The zero-point energy of springs on a graph of six sites and eight bonds

Each site has a position x and a momentum p = −i∂/∂x. Enclose the lowest eigenvalue E₀ of
  (a) 2H = Σ pᵢ² + 2x₁² + x₂² + 3x₃² + 2x₄² + 2x₅² + x₆² + (x₁ − x₂)² + (x₁ − x₃)² + (x₂ − x₃)² + (x₂ − x₄)² + (x₃ − x₅)² + (x₃ − x₆)² + (x₄ − x₆)² + (x₅ − x₆)²
  (b) 2H = Σ pᵢ² + x₁² + 4x₂² + 4x₃² + 4x₄² + x₅² + 4x₆² + 2(x₁ − x₂)² + (x₁ − x₃)² + (x₂ − x₃)² + (x₂ − x₄)² + (x₃ − x₅)² + (x₃ − x₆)² + (x₄ − x₆)² + 2(x₅ − x₆)²

Bounds are rounded outwards (lower ones down, upper ones up), and the rounded matrix W has its diagonal lowered where the proof needs it. Percentages come from the rounded numbers as printed.

(a) The potential is xᵀKx/2, with K = [[4, −1, −1, 0, 0, 0], [−1, 4, −1, −1, 0, 0], [−1, −1, 7, 0, −1, −1], [0, −1, 0, 4, 0, −1], [0, 0, −1, 0, 4, −1], [0, 0, −1, −1, −1, 4]]. Dropping the springs gives E₀ ≥ 1 + 3√2/2 + √3/2 ≥ 3.9873, and a product of Gaussians gives E₀ ≤ ½Σ√Kᵢᵢ = 5 + √7/2 ≤ 6.3229. The exact answer is ½ tr √K, so let W be a rounded, symmetric √K. With A = ∇ + Wx and R = K − W², 2H = A†·A + ΣWᵢᵢ + xᵀRx. If R is diagonally dominant then R ⪰ 0, and ½ tr W is a lower bound. The energy of the state exp(−xᵀWx/2) exceeds that by ¼ tr(RW⁻¹), which is at most (tr R)/(4w) if W ⪰ w > 0.

Take W = [[1.8, −0.3, −0.2, 0, 0, 0], [−0.3, 1.7, −0.2, −0.3, 0, 0], [−0.2, −0.2, 2.4, 0, −0.2, −0.2], [0, −0.3, 0, 1.8, 0, −0.3], [0, 0, −0.2, 0, 1.8, −0.3], [0, 0, −0.2, −0.3, −0.3, 1.7]].
Then R = [[0.63, 0.01, −0.22, −0.09, −0.04, −0.04], [0.01, 0.89, −0.24, 0.05, −0.04, −0.13], [−0.22, −0.24, 1.08, −0.12, −0.22, −0.24], [−0.09, 0.05, −0.12, 0.58, −0.09, 0.05], [−0.04, −0.04, −0.22, −0.09, 0.63, 0.01], [−0.04, −0.13, −0.24, 0.05, 0.01, 0.89]], whose diagonal dominates by 0.23, 0.42, 0.04, 0.18, 0.23, 0.42. So E₀ ≥ 5.6. Gershgorin's discs give w = 0.9, and E₀ ≤ 5.6 + 4.7/(4·0.9) = 1243/180 ≤ 6.9056, which does not improve on the earlier upper bound.

Take W = [[1.85, −0.25, −0.25, 0, 0, 0], [−0.25, 1.85, −0.25, −0.25, 0, −0.05], [−0.25, −0.25, 2.5, −0.05, −0.25, −0.25], [0, −0.25, −0.05, 1.85, 0, −0.25], [0, 0, −0.25, 0, 1.85, −0.25], [0, −0.05, −0.25, −0.25, −0.25, 1.85]].
Then R = [[0.4525, −0.1375, 0.025, −0.075, −0.0625, −0.075], [−0.1375, 0.3875, 0, −0.1, −0.075, 0.06], [0.025, 0, 0.4975, 0.0925, 0.025, 0], [−0.075, −0.1, 0.0925, 0.45, −0.075, −0.1], [−0.0625, −0.075, 0.025, −0.075, 0.4525, −0.1375], [−0.075, 0.06, 0, −0.1, −0.1375, 0.3875]], whose diagonal dominates by 0.0775, 0.015, 0.355, 0.0075, 0.0775, 0.015. So E₀ ≥ 5.875. Gershgorin's discs give w = 1.05, and E₀ ≤ 5.875 + 2.6275/(4·1.05) ≤ 6.5006, which does not improve on the earlier upper bound.

Hence 5.875 ≤ E₀ ≤ 6.3229, a gap of 19% of the upper bound on what the springs add (6.3229 − 3.9873 = 2.3356). Numerically (uncertified) E₀ ≈ 6.2006, so the lower bound has 73% of the slack.

(b) Now K = [[4, −2, −1, 0, 0, 0], [−2, 8, −1, −1, 0, 0], [−1, −1, 8, 0, −1, −1], [0, −1, 0, 6, 0, −1], [0, 0, −1, 0, 4, −2], [0, 0, −1, −1, −2, 8]]. Without springs, E₀ ≥ 5, and a product of Gaussians gives E₀ ≤ ½Σ√Kᵢᵢ = 2 + 3√2 + √6/2 ≤ 7.4674.

Take W = [[1.7, −0.4, −0.2, 0, 0, 0], [−0.4, 2.7, −0.2, −0.2, 0, 0], [−0.2, −0.2, 2.7, 0, −0.2, −0.2], [0, −0.2, 0, 2.3, 0, −0.2], [0, 0, −0.2, 0, 1.7, −0.4], [0, 0, −0.2, −0.2, −0.4, 2.7]].
Then R = [[0.91, −0.28, −0.2, −0.08, −0.04, −0.04], [−0.28, 0.47, 0, 0, −0.04, −0.08], [−0.2, 0, 0.55, −0.08, −0.2, 0], [−0.08, 0, −0.08, 0.63, −0.08, 0], [−0.04, −0.04, −0.2, −0.08, 0.91, −0.28], [−0.04, −0.08, 0, 0, −0.28, 0.47]], whose diagonal dominates by 0.27, 0.07, 0.07, 0.39, 0.27, 0.07. So E₀ ≥ 6.9. Gershgorin's discs give w = 1.1, and E₀ ≤ 6.9 + 3.94/(4·1.1) = 343/44 ≤ 7.7955, which does not improve on the earlier upper bound.

Take W = [[1.9, −0.44, −0.24, −0.02, −0.02, −0.02], [−0.44, 2.76, −0.2, −0.2, −0.02, −0.02], [−0.24, −0.2, 2.76, −0.02, −0.24, −0.2], [−0.02, −0.2, −0.02, 2.4, −0.02, −0.2], [−0.02, −0.02, −0.24, −0.02, 1.9, −0.44], [−0.02, −0.02, −0.2, −0.2, −0.44, 2.76]].
Then R = [[0.1376, −0.0024, 0.0212, −0.0112, 0.0004, 0.0236], [−0.0024, 0.108, −0.0144, 0.0148, 0.0236, 0.0128], [0.0212, −0.0144, 0.1868, 0.0136, 0.0212, −0.0144], [−0.0112, 0.0148, 0.0136, 0.1588, −0.0112, 0.0148], [0.0004, 0.0236, 0.0212, −0.0112, 0.1376, −0.0024], [0.0236, 0.0128, −0.0144, 0.0148, −0.0024, 0.108]], whose diagonal dominates by 0.0788, 0.04, 0.102, 0.0932, 0.0788, 0.04. So E₀ ≥ 7.24. Gershgorin's discs give w = 1.16, and E₀ ≤ 7.24 + 0.8368/(4·1.16) ≤ 7.4204.

Hence 7.24 ≤ E₀ ≤ 7.4204, a gap of 7.5% of the upper bound on what the springs add (7.4204 − 5 = 2.4204). Numerically E₀ ≈ 7.3336, so the lower bound has 52% of the slack.